Enclosing the natural occupation numbers of quartet GaSi

GaSi has a bond of 2.44 Å, with z pointing from Ga to Si. Ĥ is the Coulomb Hamiltonian of 7 electrons (38 more are frozen) in 8 orbitals: 10σ² 11σ² 12σ¹ 5π² of Hartree–Fock (ROHF) in cc-pVTZ, and the 3 virtual combinations closest to the STO-3G space. Its rounded integrals define a finite-basis problem, not the continuum one. Energies are in mEh, with totals counted from E(ROHF) = −2212.172 Eh. The spin-averaged Fock levels are 10σ −589 (65% on Si), 11σ −400 (69% on Ga), 12σ −135 (57% on Si), 5π −117 (80% on Si), 6π 150 (81% on Ga) and 13σ 369 (53% on Ga). Percentages are uncertified weights of orbitals on atoms and, below, of vectors in excitations i → a of the ROHF determinant (only the largest are listed).

ψ is the lowest of 352 ⁴A₂ states (in C₂v), and n₁ ≥ … ≥ n₈ are the eigenvalues of its spin-summed one-electron density matrix. Given sharp floors L under its energy and β under the next level, bound them from the energies E and occupations of trial states φ: configuration interaction truncated by excitation rank. Bounds are rounded outwards. Widths are taken from the printed bounds; other table entries, intermediate steps and diagnostics use unrounded values.

As an exception, sums of occupations come from their rounded bounds. The margin (±) from Weyl's inequality is rounded up.

The second ⁴A₂ level (65% 11σ → 12σ), rounded down, is β = 79. A verified Cholesky factorization of Ĥ − β plus a rank-one term proves that only ψ lies below it (this step needs the whole matrix, and is not timed below). A converged Temple bound gives L ≈ −43.381. By Eckart, the angle between φ and ψ has sin²θ ≤ (E − L)/(β − L). Half of any orbital's occupation is a probability, sin²α, and no measurement separates two states by more than their angle, so α moves by at most θ. By min–max this holds for each n_k.

CISDT lies 0.50452 above L, so θ ≤ arcsin √(0.50452/122.381) ≈ 0.06426. Its n₆ = 0.0362 has α = 0.1350, so ψ's lies between 2 sin²(0.1350 − θ) and 2 sin²(0.1350 + θ), in [0.009, 0.079]. Its n₂ = 1.9346 has α = 1.3890, so ψ's lies between 2 sin²(1.3890 − θ) and 2 sin²(1.3890 + θ), in [1.881, 1.973]. Weyl's inequality with the trace distance gives only n₆ = 0.0362 ± 0.129, which does not even prove it positive. The last column divides by the uncertified true n₆ = 0.0377.
φ | dimension | ms to find φ | E − L | θ ≤ | true θ (uncertified) | n₂ of φ | of ψ | n₆ of φ | of ψ | width/n₆
ROHF | 1 | <0.1 | 43.4 | 0.638 | 0.28 | 2 | [1.291, 2] | 0 | [0, 0.709] | 19
CIS | 14 | 0.2 | 37.3 | 0.585 | 0.26 | 1.9900 | [1.257, 2] | 0.0107 | [0, 0.748] | 20
CISD | 83 | 0.3 | 2.00 | 0.129 | 0.048 | 1.9388 | [1.820, 1.996] | 0.0329 | [0, 0.129] | 3.4
CISDT | 220 | 2 | 0.505 | 0.0643 | 0.020 | 1.9346 | [1.881, 1.973] | 0.0362 | [0.009, 0.079] | 1.9
CISDTQ | 330 | 4 | 0.00361 | 0.00543 | 0.0014 | 1.9326 | [1.9286, 1.9365] | 0.0377 | [0.0347, 0.0407] | 0.16

With CISDTQ's θ ≤ 0.00543:
occupation | φ's natural orbital | in φ | α | in ψ
n₁ | 98% 10σ | 1.9800 | 1.4705 | [1.9777, 1.9821]
n₂ | 97% 11σ | 1.9326 | 1.3861 | [1.9286, 1.9365]
n₃ | 99% 12σ | 1.0097 | 0.7902 | [0.998, 1.021]
n₄, n₅ | 100% 5π | 0.9900 | 0.7804 | [0.979, 1.001]
n₆, n₇ | 100% 6π | 0.0377 | 0.1377 | [0.0347, 0.0407]
n₈ | 100% 13σ | 0.0225 | 0.1062 | [0.0202, 0.0249]

The weak occupations, from n₆ on, add up to [0.089, 0.107], while 7 less the others gives [0.058, 0.138]. Between 0.02 and 1.98, a common rule for choosing active orbitals, lie n₂ to n₈, and n₁ remains undecided. Lowering L by 0.1 would widen n₆ to [0.023, 0.056], by 1 to [0.004, 0.103] and by 10 to [0, 0.327].

Varying Ga–Si, with new orbitals, CISDTQ gives:
Ga–Si | E − L | β − L | θ ≤ | n₂ of φ | of ψ | n₆ of φ | of ψ
2.10 Å | 0.00254 | 119 | 0.00462 | 1.9407 (11σ) | [1.9375, 1.9438] | 0.0334 (6π) | [0.0310, 0.0358]
2.44 Å | 0.00361 | 122 | 0.00543 | 1.9326 (11σ) | [1.9286, 1.9365] | 0.0377 (6π) | [0.0347, 0.0407]
2.90 Å | 0.00629 | 124 | 0.00713 | 1.9296 (11σ) | [1.924, 1.935] | 0.0401 (6π) | [0.0362, 0.0443]
3.30 Å | 0.00702 | 105 | 0.00820 | 1.9273 (11σ) | [1.921, 1.934] | 0.0413 (6π) | [0.0367, 0.0462]
3.90 Å | 0.00270 | 93 | 0.00540 | 1.9279 (11σ) | [1.9238, 1.9319] | 0.0375 (6π) | [0.0346, 0.0406]